Effective mass along ∇y from the ground state's density, in a rectangular lattice with plane group pg

In the infinite continuum, H = −∇² + (∇²√ρ)/√ρ has ground state √ρ, where

ρ = 1 − 0.3 C₁ + 0.4 C₂ − 0.6 C₃
C₁ = cos x
C₂ = sin x cos y
C₃ = sin 2x sin y

The coordinates are the phases of the reciprocal basis vectors, in which ∇² = ∂x² + 2∂y². For small k along ∇y the lowest band is φ|k|². Bound φ = m/m*, which is also a mean-field condensate's superfluid fraction at this density.

Bounds are rounded outwards (lower ones down, upper ones up). Percentages come from the printed numbers.

For periodic u, the state √ρ exp(iκ(y + u)) has energy κ²J, where J = ⟨ρ|∇(y + u)|²⟩ is a mean over the cell. The best u is exact to order κ², so φ = min J/2. Subdividing the cell proves 0.12 ≤ ρ ≤ 1.88, so φ ≥ 0.12. By Cauchy–Schwarz, any conserved current also gives a lower bound. A uniform one gives φ ≥ 1/⟨1/ρ⟩ ≥ 0.75, and straight streamlines (Leggett) the mean of each line's harmonic mean, φ ≥ 0.84. At fixed y, ρ averages to 1, so no u(y) improves on φ ≤ 1.

Any u has a residual r = ∇·ρ∇(y + u), and correcting it would lower J by exactly ⟨r (−∇·ρ∇)⁻¹ r⟩. Replacing ρ there by its extremes puts the minimum between J − R/0.12 and J − R/1.88, where R = ⟨r (−∇²)⁻¹ r⟩. These twelve waves are needed, with −∇²f = tf:

wave | t | mean square
f₁ = sin x sin y | 3 | 1/4
f₂ = sin 2x cos y | 6 | 1/4
f₃ = cos x | 1 | 1/2
f₄ = sin x cos y | 3 | 1/4
f₅ = sin 2x sin y | 6 | 1/4
f₆ = sin 2y | 8 | 1/2
f₇ = cos 3x | 9 | 1/2
f₈ = cos x cos 2y | 9 | 1/4
f₉ = sin 3x cos y | 11 | 1/4
f₁₀ = cos 2x sin 2y | 12 | 1/4
f₁₁ = cos 3x cos 2y | 17 | 1/4
f₁₂ = cos 4x sin 2y | 24 | 1/4

∇y·∇C₁ = 0, ∇y·∇C₂ = −2 f₁ and ∇y·∇C₃ = 2 f₂. So u = 0 has r = −0.8 f₁ − 1.2 f₂ and R = 0.8²×(1/4)/3 + 1.2²×(1/4)/6 ≈ 0.1133, giving 0.527 ≤ φ ≤ 0.970, which gains nothing from below. Next vary u in f₁ and f₂.

−∇·(C₁∇f₁) = 2 f₅
−∇·(C₂∇f₁) = f₆ − (3/2) f₁₀
−∇·(C₃∇f₁) = −(1/4) f₃ − (3/4) f₇ − (3/4) f₈ + (7/4) f₁₁
−∇·(C₁∇f₂) = 2 f₄ + 4 f₉
−∇·(C₂∇f₂) = (1/2) f₃ − (3/2) f₇ + (3/2) f₈ − (5/2) f₁₁
−∇·(C₃∇f₂) = f₆ − 3 f₁₂

With coefficients c₁ and c₂, J = 2 + 0.4 c₁ + 0.6 c₂ + 0.75 c₁² + 1.5 c₂². Near its minimum, u = −0.27 f₁ − 0.2 f₂ has J ≈ 1.8867 and
r = 0.01 f₁ + 0.0805 f₃ − 0.12 f₄ − 0.162 f₅ − 0.012 f₆ + 0.0015 f₇ + 0.2415 f₈ − 0.24 f₉ − 0.162 f₁₀ − 0.4835 f₁₁ + 0.36 f₁₂.
Then R ≈ 0.0138 (its largest parts being 25% from f₁₁, 23% from f₃ and 12% from f₈), so 0.885 ≤ φ ≤ 0.940. The best u has the symmetry of ∇y·∇ρ, and all such waves up to a cutoff give:

symmetrized waves in u | J/2 ≤ | φ ≥ | φ ≤ | width/(1 − φ) | time
6 with t ≤ 6 | 0.941 | 0.901 | 0.938 | 56% | 0.5 ms
15 with t ≤ 12 | 0.939 | 0.913 | 0.937 | 36% | 0.5 ms
37 with t ≤ 33 | 0.9346 | 0.9319 | 0.9344 | 3.8% | 0.4 ms
84 with t ≤ 75 | 0.93406 | 0.93384 | 0.93405 | 0.32% | 0.7 ms
191 with t ≤ 171 | 0.9340120 | 0.9340033 | 0.9340114 | 0.012% | 2 ms
421 with t ≤ 384 | 0.93400982 | 0.93400970 | 0.93400981 | 0.00017% | 6 ms

So 1.07065256 ≤ m*/m ≤ 1.07065270. Second order in ρ − 1 gives 1 − 0.1133/2, which is provably too high, by about 14% of 1 − φ. Along ∇x, φ lies in [0.8562, 0.8563], so that direction is heavier.

Changing the modulation gives:

ρ | second order | certified φ
1 − 0.15 C₁ + 0.2 C₂ − 0.3 C₃ | 0.9858 | [0.9853, 0.9854]
1 + 0.4 C₂ − 0.6 C₃ | 0.9433 | [0.9372, 0.9373]
1 − 0.3 C₁ − 0.6 C₃ | 0.9700 | [0.9669, 0.9670]
1 − 0.3 C₁ + 0.4 C₂ | 0.9733 | [0.9720, 0.9721]